Zero-point energy of ²⁴Mg²⁰⁵Tl from local energies

The ²Π state of ²⁴Mg²⁰⁵Tl, not rotating and with electron spin ignored, is modelled in cm⁻¹ on the whole line by

H = −2.01 d²/dx² + V, V = 1916y² + 200y³ + 40y⁴, y = 1 − e⁻ˣ < 1.

Here x = 1.6(r − 3.061) for a bond length r in Å, and the reduced mass 21.472 u gives the kinetic coefficient K = 2.01. V was fitted to CCSD(T)/def2-TZVPP energies from 2.71 to 3.81 Å (rms error 1 cm⁻¹ about its unrounded minimum) and made to keep a single well outside that range; the rounded numbers define H.

Enclose the lowest eigenvalue E₀, and test the spectroscopic formulas for ²⁴Mg²⁰⁵Tl against it. All claims are about this model, not about experiment.

Bounds, including any figure marked "at least", are rounded outwards (lower ones down, upper ones up). Slacks and percentages come from the printed numbers.

Expanding, V = 1916(x² − 0.8956x³ + 0.4476x⁴ + …). Perturbation theory then gives levels Y₀₀ + ωₑ(v + ½) − ωₑxₑ(v + ½)², with ωₑ = 2√(2.01·1916) = 124.1154301, ωₑxₑ = 1.6734027 and Dunham's constant Y₀₀ = −0.0152815.

A Morse curve D(y − η)² has levels (2v + 1)√(KD)(1 − η) − K(v + ½)². With D = 1670.2 and η = −0.0032, V minus that curve is about −0.0171 − 10.69y + 245.8y² + 200y³ + 40y⁴, which is at least −0.132 (lowest at y = 0.021). So

E₀ ≥ √(2.01·1670.2)·1.0032 − 2.01/4 − 0.132 ≥ 57.49.

For A = d/dx + W(y), H = K A†A + U with U = V − KW² + K(1 − y)dW/dy, so E₀ ≥ min U. A linear W repeats the Morse comparison. A term wy² in W would cancel the 200y³ at w ≈ 1.61, and keeps U bounded below for |w| < √(40/2.01) = 4.46. Take

W = −0.44779 + 30.855y + 1.61y²,
U ≈ 61.6155 − 0.003777y − 1.156y² + 0.3003y³ + 34.79y⁴.

U has minima 61.6057 at y = −0.131 and 61.6060 at y = 0.127, so E₀ ≥ 61.605. That removes 99.5% of the Morse bound's slack. It is still 0.019 under the best upper bound below, 61.6240630. In an uncertified grid solution the discarded K⟨A†A⟩ accounts for 1.6×10⁻⁵ cm⁻¹, and the rest is the mean of U above the bound.

From above, take φ = exp(−30.48x − 30.9e⁻ˣ). Integrating by parts, 61.8⟨yⁿ⁺¹⟩ = (0.84 − n)⟨yⁿ⟩ + n⟨yⁿ⁻¹⟩, so ⟨y⟩ = 0.01359, ⟨y²⟩ = 0.01614604, ⟨y³⟩ = 0.0001368 and ⟨y⁴⟩ = 0.0007790. The kinetic energy is 2.01·30.48/2, and

E₀ ≤ ⟨H⟩ ≈ 30.63240 + 30.93581 + 0.02736 + 0.03116, at most 61.6268.

The local energy Hφ/φ ≈ 61.754 − 9.937y − 3.168y² + 200y³ + 40y⁴ has variance σ² = 1.0279. Also V ≥ 1678(y + 0.009)² − 1.1, which puts E₁ above 170.1. Temple's inequality, E₀ ≥ ⟨H⟩ − σ²/(E₁ − ⟨H⟩), then lowers ⟨H⟩ by 1.0279/(170.1 − 61.6268) ≈ 0.00948, to E₀ ≥ 61.6172.

Now multiply φ by a polynomial F(y). Any positive ψ gives Barta's bound E₀ ≥ min Hψ/ψ, which is the factorization with W = −ψ′/ψ; a linear program chooses F for it. Temple's bound uses the F of lowest energy (Ritz's). Each slack is the distance below 61.6240630, relative to the anharmonic shift |E₀ − ωₑ/2| = 0.434.

degree ≤ | Barta | slack | Temple | slack | Ritz (upper) | time
0 | −2582.30 | 609000% | 61.6172 | 1.6% | 61.6268 | 200 ms
2 | −728.08 | 182000% | 61.6184 | 1.3% | 61.6265 | 400 ms
4 | 50.92 | 2470% | 61.624013 | 0.012% | 61.624073 | 500 ms
6 | 61.6161 | 1.8% | 61.6240629 | 2.3×10⁻⁵% | 61.6240630 | 700 ms
8 | 61.62339 | 0.16% | 61.6240629 | 2.3×10⁻⁵% | 61.6240630 | 1.3 s

Barta's certificate for degree ≤ 6 is F = 1 + 0.02821y + 0.03636y² − 0.5116y³ − 0.463y⁴ − 0.28y⁵ + 0.191y⁶. Its local energy dips to 619 at y = −3.316, 61.61652 at y = −0.284, 61.61613 at y = −0.044 and 61.61618 at y = 0.164, while φ has an rms width of 0.13 in y. Sturm's theorem shows that neither F nor (H − 61.6161)(Fφ)/φ has a root with y ≤ 1.

Barta's bound passes Temple's for φ alone at degree 8. For ²⁴Mg²⁰⁵Tl the best enclosure is 61.6240629 ≤ E₀ ≤ 61.6240630 cm⁻¹. Hence ωₑ/2 = 62.058 is too high by at least 0.43, ωₑ/2 − ωₑxₑ/4 = 61.6394 is too high by at least 0.015 and ωₑ/2 − ωₑxₑ/4 + Y₀₀ = 61.6240829 is too high by at least 1.9×10⁻⁵.

Gaps and ratios use the printed bounds unless stated. Intermediate decimals and uncertified values are each rounded from full precision. The final lower bound is the table's at degree 6, and the worked certificates are lower rungs.